A Delsarte–Yudin test of a cyclic code of length 10 and dimension 6 over GF(2) as a ground state of 1/r on S⁹

N = 64 classical particles lie on the unit sphere in ℝ¹⁰, and r is the chord between two. The energy E sums 1/r over all 2016 pairs, and E₀ is its minimum. The candidate is the sequences of length 10 over GF(2) that obey the linear recurrence with characteristic polynomial z⁶ + z⁵ + z + 1, with each symbol replaced by ±1 and the whole vector normalized.

Bounds are rounded outwards (lower ones down, upper ones up). Unlike other decimals, differences from a bound (also as percentages) use its printed value, and shares of the slack are rounded so that they add up.

Words that differ in w places have the inner product 1 − (1/5)w. The code is linear, and listing it gives each word's partners as 5 at w = 2, 10 at w = 4, 32 at w = 5, 10 at w = 6, 5 at w = 8, 1 at w = 10.

With t = x·y = 1 − r²/2, a pair has f(t) = 1/(2 − 2t)^(1/2). The zonal polynomials of S⁹ are P₁ = t, P₂ = (10t² − 1)/9, P₃ = (4t³ − t)/3, P₄ = (56t⁴ − 24t² + 1)/33, … Decimals are calculated from unrounded values, and then rounded.
t | partners n | f | P₂ | P₃ | P₄
−1 | 1 | 0.5 | 1 | −1 | 1
−3/5 | 5 | 0.559017 | 13/45 | −11/125 | −239/20625
−1/5 | 10 | 0.645497 | −1/15 | 7/125 | 27/6875
0 | 32 | 0.707107 | −1/9 | 0 | 1/33
1/5 | 10 | 0.790569 | −1/15 | −7/125 | 27/6875
3/5 | 5 | 1.11803 | 13/45 | 11/125 | −239/20625
So E/N = ½ Σ n f = 22.9367. The candidate's structure factors S_k = 1 + Σ n P_k are S₁ = 0, S₂ = 0, S₃ = 0, S₄ = 4032/1375, so it's a 3-design. Any configuration's S_k are sums of squares, and for h = Σ c_k P_k,
2E/N = 64c₀ − h(1) + Σ n (f − h) + Σ_(k≥1) c_k S_k.
A bound needs h ≤ f and c₁, c₂, … ≥ 0.

In an ideal 3-design, the 63 partners would have Σt = −1, Σt² = 27/5, Σt³ = −1. Gauss quadrature puts them at the roots of 265t² + 45t − 22, that is at −0.3853, 0.2155, with weights 24.26, 38.74. Let h touch f nearby. The divided differences of f at −2/5, −2/5, 1/5, 1/5 are
order 0: 0.597614, 0.597614, 0.790569, 0.790569
order 1: 0.213434, 0.321592, 0.494106
order 2: 0.180264, 0.287523
order 3: 0.178766
Newton's products expand as
t + 2/5 = 2/5 + P₁
(t + 2/5)² = 13/50 + (4/5) P₁ + (9/10) P₂
(t + 2/5)²(t − 1/5) = 7/250 + (1/4) P₁ + (27/50) P₂ + (3/4) P₃
So h = 0.734862 + 0.402336 P₁ + 0.258771 P₂ + 0.134075 P₃. The slack f − h = (t + 2/5)²(t − 1/5)² f⁽⁴⁾(ξ)/24 is nonnegative, like every derivative of f. Hence E₀/N ≥ (64c₀ − h(1))/2 ≈ (64 × 0.734862 − 1.53004)/2, and
22.750 ≤ E₀/N ≤ 22.937.

These bounds differ by 0.187, which is 46% of the 0.404 saved over random positions. Of the slack, 11.5% comes from t = −1, 3.5% from t = −3/5, 2.3% from t = −1/5, 8.6% from t = 0 and 74.1% from t = 3/5. The candidate is not a ground state: numerical descent reaches a verified E/N ≤ 22.765, which is below the candidate's E/N by 0.172, or 92% of the gap. So 22.750 ≤ E₀/N ≤ 22.765.

Lower degrees give 22.09 (degree 1, contacts at −0.016) and 22.51 (degree 2, contacts at −1, 0.071).